Critical couplings of the well e^(−r)/√r in two dimensions, from Birman–Schwinger traces

In the continuum in two dimensions, H = −∇² − g v(r) (ħ = 1, mass ½), with v(r) = e^(−r)/√r. Bound states with |m| = 1 appear at couplings g₁ < g₂ < …. Bound the first two from the sums Tₙ = Σⱼ gⱼ⁻ⁿ, then repeat for |m| = 2 and for |m| = 3.

Bounds are rounded outwards (lower ones down, upper ones up). Percentages come from the printed numbers.

At zero energy the radial function is r f, with f″ + 3f′/r = −g v f and f(0) = 1. It decays when the Jost function D(g) = f(∞) vanishes. Expanding f = Σ(−g)ⁿfₙ gives f₀ = 1 and fₙ₊₁(r) = ∫₀^r s v(s) [1 − (s/r)²] fₙ(s) ds/2, and these nested integrals were enclosed with piecewise Taylor polynomials in 0.3 s. With D = Σ(−g)ⁿdₙ:

d₁ = ∫ r v dr/2 = √π/4 ≈ 0.4431135
d₂ ≈ 0.07079633, d₃ ≈ 0.005864963, d₄ ≈ 0.0002973863, d₅ ≈ 0.00001017547, d₆ ≈ 2.506767×10⁻⁷

Decimals are shown rounded, and later steps use unrounded values. D is the determinant Π(1 − g/gⱼ) of a positive kernel, so T₁ = d₁, T₂ = d₁T₁ − 2d₂, and so on by Newton's identities:

T₂ ≈ 0.19634954 − 0.14159265 ≈ 0.05475689
T₃ ≈ 0.024263514 − 0.031370806 + 0.017594890 ≈ 0.01048760
T₄ ≈ 0.0046471958 − 0.0038765865 + 0.0025988441 − 0.0011895454 ≈ 0.002179908
T₅ ≈ 0.0004637118, T₆ ≈ 0.00009937771

Positivity means Tₙ^(−1/n) < g₁ < Tₙ₋₁/Tₙ. By Bonferroni's inequalities, the first zero of D cut off at order n is a lower bound for odd n and an upper one for even n. A validated node count gives 4.64805 < g₁ < 4.64806, and brackets give each printed bound's relative error, from the middle of that interval.

n | Tₙ^(−1/n) | Tₙ₋₁/Tₙ | zero at order n
1 | 2.25 (52%) | none | 2.25 (52%)
2 | 4.27 (8.1%) | 8.10 (74%) | none
3 | 4.568 (1.7%) | 5.23 (13%) | 3.90 (16%)
4 | 4.627 (0.45%) | 4.82 (3.7%) | none
5 | 4.6424 (0.12%) | 4.701 (1.1%) | 4.614 (0.73%)
6 | 4.6464 (0.036%) | 4.667 (0.41%) | 4.6512 (0.068%)

Four traces also define a 2×2 Ritz problem, (T₁ − gT₂)(T₃ − gT₄) = (T₂ − gT₃)², or g² − 41.77782g + 175.8753 = 0. Its roots G₁ ≈ 4.7498 and G₂ ≈ 37.028 give g₁ ≤ 4.75, 1.7 times closer than T₃/T₄, and g₂ ≤ 37.1. Taking G₂⁻⁴ ≈ 5.32×10⁻⁷ out of T₄ raises that trace's bound from 4.62796 to g₁ ≥ 4.62825, which removes 1.4% of its error. Taking G₁⁻² ≈ 0.044325 out of T₂ gives g₂ ≥ 9.7, which is 25% below the node count's g₂ ≈ 13.014.

For |m| = 2, the kernel is [1 − (s/r)⁴]/4:
d₁ = ∫ r v dr/4 = √π/8 ≈ 0.2215567
d₂ ≈ 0.02079633, d₃ ≈ 0.001124256, d₄ ≈ 0.00004001540
T₂ ≈ 0.0490873852 − 0.0415926536 ≈ 0.007494732
T₃ ≈ 0.00166050824 − 0.00460756619 + 0.00337276803 ≈ 0.0004257101
T₄ ≈ 0.000094318934 − 0.000155862888 + 0.000249086487 − 0.000160061598 ≈ 0.00002748094
Then g² − 117.1708g + 1542.380 = 0, so 13.81 ≤ g₁ ≤ 15.12 and, from T₃, 19.4 ≤ g₂ ≤ 102.1.

For |m| = 3, the kernel is [1 − (s/r)⁶]/6:
d₁ = ∫ r v dr/6 = √π/12 ≈ 0.1477045
d₂ ≈ 0.009773399, d₃ ≈ 0.0003894429, d₄ ≈ 0.00001059148
T₂ ≈ 0.0218166156 − 0.0195467982 ≈ 0.002269817
T₃ ≈ 0.000335262222 − 0.001443574907 + 0.001168328650 ≈ 0.00006001597
T₄ ≈ 8.864627×10⁻⁶ − 0.000022183832 + 0.000057522462 − 0.000042365913 ≈ 1.837344×10⁻⁶
Then g² − 237.7379g + 6530.214 = 0, so 27.1 ≤ g₁ ≤ 31.7 and, from T₄, 32.9 ≤ g₂ ≤ 207.

In these two cases node counts give g₁ ≈ 14.118 and 28.446, and g₂ ≈ 26.726 and 45.287, so g₂/g₁ goes from 2.80 to 1.89 and 1.59. Bargmann's 1/T₁ now falls short of g₁ by 68% and 76%, and T₂^(−1/2) by 18% and 26%. These intervals don't order the second |m| = 1 level and the first |m| = 3 level, which the node count puts at g ≈ 13.014 and 28.446.